Testing whether energies add for a Coulomb-plus-cubic potential in three dimensions

A particle in three dimensions has H = −∇² + V with V = 4r³ − 6/r (ħ²/2m = 1). E₀ is its lowest energy with angular momentum ℓ = 2. Writing ψ = r²Yf(r), with Y a spherical harmonic, makes f a radial function in 7 dimensions, with ∇²f = f″ + 6f′/r and weight r⁶. Let e₁ and e₂ be the corresponding energies with V replaced by V₁ = −6/r and by V₂ = 4r³. Prove or refute the claim E₀ ≥ e₁ + e₂.

Bounds are rounded outwards (lower ones down, upper ones up). Percentages and bounds on e₁ + e₂ come from the rounded numbers as printed.

Adding the two Hamiltonians counts the kinetic energy twice, so the claim is not automatic. For real W(r), integrating ‖f′ + Wf‖² by parts gives H = A†A + U, with A = d/dr + W and U = V + div W − W², where div W = W′ + 6W/r (it is enough to treat f that vanish near r = 0). As A†A ≥ 0, H ≥ inf U, and a number lies under U if the difference can be written with no negative term.

For V₁. With W = a, U = −a² + (6a − 6)/r, and inf U is largest near a = 1.00. For W = 1,
  div W = 6/r and W² = 1
  U = −1
so e₁ ≥ −1.

For V₂. With W = ar, U = 4r³ − a²r² + 7a, and inf U is largest near a = 2.63. For W = 5r/2,
  div W = 35/2 and W² = 25r²/4
  U = 4r³ − 25r²/4 + 35/2
  U − 76/5 = 4r³ − 25r²/4 + 23/10 = 4r(r − 1)² + (7/4)(r − 8/7)² + 1/70 ≥ 0
so e₂ ≥ 76/5 = 15.2.

For V. The state f = e^(−a²r²/2) has ⟨rⁿ⁺²⟩/⟨rⁿ⟩ = (n + 7)/(2a²) and ⟨r⟩ = 16/(5√π·a), and kinetic energy 7a²/2. So ⟨H⟩ = 7a²/2 + 256/(5√π·a³) − 32a/(5√π), which has a minimum near a = 1.77, and a = 9/5 gives E₀ ≤ 567/50 + 6400/(729√π) − 288/(25√π) < 9.80.

So E₀ ≤ 9.80 < 14.20 ≤ e₁ + e₂, and the claim is false. Numerically (uncertified) e₁ ≈ −1.000, e₂ ≈ 15.929 and E₀ ≈ 9.772, so the sum is off by 47% of the kinetic energy (11.0).